Bounds on the spin states of ions of spin 1/2 and 1 bridged by a radical ligand

The cluster has four orbitals and four electrons, with model parameters in eV:
- ion A: orbital d₁ at ε = −2.5; U = 4
- ligand L: orbital π at ε = −0.5; U = 3
- ion B: orbitals d₁ and d₂ at ε = −5.3; U = 4, J = 0.6
Each atom has Σ εᵢnᵢ + U Σ nᵢ↑nᵢ↓, plus Kanamori's (U − 5J/2)nᵢnⱼ − 2J Sᵢ·Sⱼ + J(c†ᵢ↑c†ᵢ↓cⱼ↓cⱼ↑ + h.c.) for each pair of its orbitals. The hopping −t Σσ (c†ᵢσ cⱼσ + h.c.) has t = 0.2 for A(d₁)–L(π) and B(d₁)–L(π); t = 0.3 for A(d₁)–B(d₁).

E(S) is this finite model's lowest energy with total spin S, measured from −11.4 eV, the rounded minimum without hopping. Which spin is lowest, and how much of the Hilbert space does a proof need?

Bounds are rounded outwards (lower ones down, upper ones up, after a tiny safety margin that can shift even round values). Unless stated otherwise, differences and percentages come from the printed numbers.

Write n(s) for an atom with n electrons and spin s. The atomic multiplets used below are
- A: 0(0) at 0; 1(1/2) at −2.5; 2(0) at −1
- L: 0(0) at 0; 1(1/2) at −0.5; 2(0) at 2
- B: 1(1/2) at −5.3; 2(1) at −8.4; 2(0) at −7.2; 3(1/2) at −6.9

Sort the states of spin S into classes by the multiplet on each atom. If a state's parts have lengths xₖ, then ⟨H⟩ ≥ Σ fₖxₖ² − 2Σ τₖₗxₖxₗ, where fₖ is class k's atomic energy and τₖₗ, for l < k, is the norm of the hopping between two classes. So this comparison matrix's lowest eigenvalue bounds E(S) from below. H also conserves the parity of the electron count in each of {A(d₁), L(π), B(d₁)} and B(d₂), so each parity sector can have its own matrix, and E(S) is at least the least of their bounds. Numerically a lowest state lies in (odd, odd) for S = 0, 1 and 2. There the matrix has eight classes for S = 0, eight classes for S = 1 and one class for S = 2.

class | A L B | f | τ to earlier rows, S = 0 | τ to earlier rows, S = 1 | τ to earlier rows, S = 2 | x² at the bound, S = 0 | true weight
1 | 1(1/2) 1(1/2) 2(1) | 0 | – | – | – | 0.961 | 0.973
2 | 1(1/2) 1(1/2) 2(0) | 1.2 | – | – | no such state | 0.003 | 0.00006
3 | 1(1/2) 0(0) 3(1/2) | 2 | 0.245 to 1, 0.141 to 2 | 0.245 to 1, 0.141 to 2 | no such state | 0.017 | 0.012
4 | 2(0) 0(0) 2(1) | 2 | no such state | 0.283 to 1, 0.300 to 3 | no such state | – | –
5 | 2(0) 0(0) 2(0) | 3.2 | 0.283 to 2, 0.300 to 3 | no such state | no such state | 0.0005 | 0.0002
6 | 0(0) 1(1/2) 3(1/2) | 4 | 0.367 to 1, 0.212 to 2, 0.200 to 3 | 0.367 to 1, 0.212 to 2, 0.200 to 3 | no such state | 0.009 | 0.007
7 | 2(0) 1(1/2) 1(1/2) | 4.6 | 0.367 to 1, 0.212 to 2, 0.200 to 5 | 0.367 to 1, 0.212 to 2, 0.200 to 4 | no such state | 0.007 | 0.006
8 | 0(0) 2(0) 2(1) | 5 | no such state | 0.283 to 1, 0.200 to 6 | no such state | – | –
9 | 1(1/2) 2(0) 1(1/2) | 5.6 | 0.245 to 1, 0.141 to 2, 0.200 to 7 | 0.245 to 1, 0.141 to 2, 0.200 to 7, 0.300 to 8 | no such state | 0.002 | 0.002
10 | 0(0) 2(0) 2(0) | 6.2 | 0.283 to 2, 0.200 to 6, 0.300 to 9 | no such state | no such state | 0.00006 | 0.00003

With their entries unrounded, the matrices' lowest eigenvalues are at least −0.1111, −0.1793 and −0.0001. Next, keep all states below a cut in f. Alone they give an upper bound. Keeping their coupling to the rest, whose own block is replaced by floors from its comparison matrix, gives a lower bound. For S = 0 the cuts keep 1, 6, 15 and 19 of 20 states. The last row is a verified diagonalization, and the others took 0.1 s in all.

method | E(0) | E(1) | E(2)
classes by charge alone | ≥ −0.1980 | ≥ −0.2114 | ≥ −0.0001
classes by multiplet | ≥ −0.1149 | ≥ −0.1810 | ≥ −0.0001
classes by multiplet and parity | ≥ −0.1111 | ≥ −0.1793 | ≥ −0.0001
cut at 1 eV | [−0.112, 0.001] | [−0.180, 0.001] | [−0.0001, 0.0001]
cut at 3 eV | [−0.0994, −0.0297] | [−0.0976, −0.0631] | [−0.0001, 0.0001]
cut at 6 eV | [−0.0993, −0.0990] | [−0.0954, −0.0953] | [−0.0001, 0.0001]
cut at 10 eV | [−0.0993, −0.0992] | [−0.0954, −0.0953] | [−0.0001, 0.0001]
all states | [−0.09922, −0.09921] | [−0.09535, −0.09534] | [−0.00001, 0.00001]

For S = 0 the multiplet bound in the sector shown misses the last row's upper end by 0.01189 eV, or 12% of |E(0)|, which measures the gain from hopping. Making the true state's couplings between classes all negative accounts for 100% of the unrounded slack; that part is interference around loops of classes. The ground state is a singlet, and the triplet is 3.86 to 3.88 meV higher. Given its upper bound, the rows down to the cut at 3 eV already exclude the other spins shown. Comparing the bounds by multiplet and parity with each other would wrongly favour S = 1.

With every hopping scaled, the bound by multiplet and parity and a numerical eigenvector give these brackets.

factor | E(0) | E(1) | E(2) | width/|E(0)|
0.25 | [−0.00659, −0.00643] | [−0.0104, −0.0059] | [−0.00001, 0.00001] | 2.5%
0.5 | [−0.0268, −0.0254] | [−0.043, −0.023] | [−0.00001, 0.00001] | 5.5%
1.5 | [−0.260, −0.216] | [−0.410, −0.213] | [−0.00001, 0.00001] | 20%
2 | [−0.477, −0.370] | [−0.718, −0.372] | [−0.00001, 0.00001] | 29%